Grand potential of free fermions on the kagome lattice with second neighbours at T = 1/2

The infinite kagome lattice with second neighbours has sites A, B and C in each cell (r₁,r₂). The bonds are A–B, A–B(−1,0), A–B(0,−1), A–B(−1,1), A–C, A–C(−1,0), A–C(0,−1), A–C(1,−1), B–C, B–C(1,0), B–C(0,−1), B–C(1,−1) and their translates, where a bare letter means cell 0. Spinless fermions hop with the one-particle matrix h, whose elements are −1 on every bond, at zero chemical potential. With Boltzmann's constant 1, bound W = −T ln 2 − Ω, where Ω is the grand potential per site.

Bounds are rounded outwards (lower ones down, upper ones up), and the gaps between them come from the printed numbers.

Over h's eigenvalues ε, Ω = ⟨ε⟩/2 − T⟨ln 2cosh(ε/2T)⟩. So W is the mean of g(x) = (1/2) ln cosh(√x) over the spectrum of x = h². As a sum of T ln(1 + x/ν²) over Matsubara frequencies ν, g has derivatives of alternating sign. The largest absolute row sum of h is 8, so x ≤ 64.

Summing the squares in a row of hᵏ gives the diagonal of h²ᵏ.
h²: 8×1² = 8; h⁴: 8² + 2×4² + 8×3² + 4×2² + 16×1² = 200; h⁶: 4×27² + 4×23² + 20² + 6×12² + 8×11² + 4×7² + 8×6² + 6×4² + 6×2² + 20×1² = 7888.

For k = 0, 1, …, the moments mₖ = ⟨xᵏ⟩ begin 1, 8, 200, 7888, 373128, 19125568, 1023910776, 56369751040. The means of (64 − x)xᵏ begin 56, 312, 4912, 131704, 4754624, 200125576.

A Gauss, Radau or Lobatto rule replaces the spectrum by a few weighted nodes with the same moments up to order K, fixing none, one or both ends of x's range as nodes. The others are the roots of a polynomial that is orthogonal under the weight which vanishes at those ends. The rule integrates a Hermite interpolant of g, whose remainder has one sign, so rules with a node at 0 give lower bounds and the others upper bounds.
K = 1: Lobatto gives (7/8) g(0) + (1/8) g(64), so W ≥ 0.456.
   Gauss gives g(8), so W ≤ 1.070.
K = 2: Radau gives (17/25) g(0) + (8/25) g(25), so W ≥ 0.689.
   Radau gives (392/409) g(39/7) + (17/409) g(64) ≈ 0.8032 + 0.1519, so W ≤ 0.956.
K = 3: Lobatto gives 0.56535 g(0) + 0.41067 g(614/39) + 0.023977 g(64) ≈ 0 + 0.672 + 0.088, so W ≥ 0.760.
   Gauss, from the roots of 17x² − 786x + 2888, gives 0.8959 g(4.025) + 0.1041 g(42.21) ≈ 0.5962 + 0.3021, so W ≤ 0.899.
K = 4: Radau, from the roots of 361x² − 21991x + 193829, gives 0.4648 g(0) + 0.4775 g(10.69) + 0.05765 g(50.23) ≈ 0 + 0.615 + 0.184, so W ≥ 0.799.
   Radau, from the roots of 2777x² − 91295x + 265061, gives 0.8393 g(3.218) + 0.14512 g(29.657) + 0.01554 g(64) ≈ 0.4734 + 0.3449 + 0.0568, so W ≤ 0.876.
K = 5: Lobatto, from the roots of 265061x² − 13070510x + 93887023, gives 0.413005 g(0) + 0.504315 g(8.72793) + 0.0723047 g(40.5834) + 0.0103750 g(64) ≈ 0 + 0.571 + 0.205 + 0.038, so W ≥ 0.814.
   Gauss, from the roots of 90101x³ − 6829574x² + 110374183x − 227795352, gives 0.7538 g(2.413) + 0.2057 g(19.42) + 0.04053 g(53.97) ≈ 0.341 + 0.382 + 0.135, so W ≤ 0.858.

Gaps are relative to the last row's midpoint, W ≈ 0.835, and some odd K are skipped.
K | W ≥ | W ≤ | gap/W
6 | 0.822 | 0.849 | 3.2%
7 | 0.827 | 0.844 | 2.0%
8 | 0.8310 | 0.8405 | 1.1%
10 | 0.8339 | 0.8376 | 0.44%
12 | 0.8348 | 0.8363 | 0.18%
14 | 0.83518 | 0.83574 | 0.067%
16 | 0.83532 | 0.83556 | 0.029%
18 | 0.835384 | 0.835478 | 0.011%
20 | 0.835409 | 0.835449 | 0.0048%
These rules and 20 exact moments took 0.2 s. The high-temperature series begins 2 − 25/3 + 3944/45 − 37757/30 ≈ −1177, with growing terms. At K = 8, knowing only x ≤ 128 gives W ≤ 0.8422, and having no ceiling W ≤ 0.8432, which multiply the gap by 1.2 and 1.3.

Now reverse the hopping's sign on the bonds A–B(0,−1) and B–C and their translates.
At A, h²: 8×1² = 8; h⁴: 8² + 3×3² + 3×2² + 21×1² = 124; h⁶: 4×17² + 3×15² + 11² + 8² + 2×6² + 4×5² + 4×4² + 2×3² + 14×2² + 26×1² = 2352.
At B, h²: 8×1² = 8; h⁴: 8² + 3² + 2×2² + 23×1² = 104; h⁶: 5×15² + 2×11² + 8² + 7² + 2×6² + 2×5² + 3×4² + 4×3² + 14×2² + 26×1² = 1768.
At C, h²: 8×1² = 8; h⁴: 8² + 2×3² + 3×2² + 22×1² = 116; h⁶: 4×17² + 2×15² + 11² + 8² + 7² + 2×6² + 2×5² + 5×4² + 2×3² + 14×2² + 28×1² = 2144.
The moments become 1, 8, 344/3, 2088, 44808, 3202304/3, …, first differing at m₂. With the same K for both models, it takes K = 4 to prove that this lowers Ω, by W ≥ 0.913 against the old bound, W ≤ 0.876.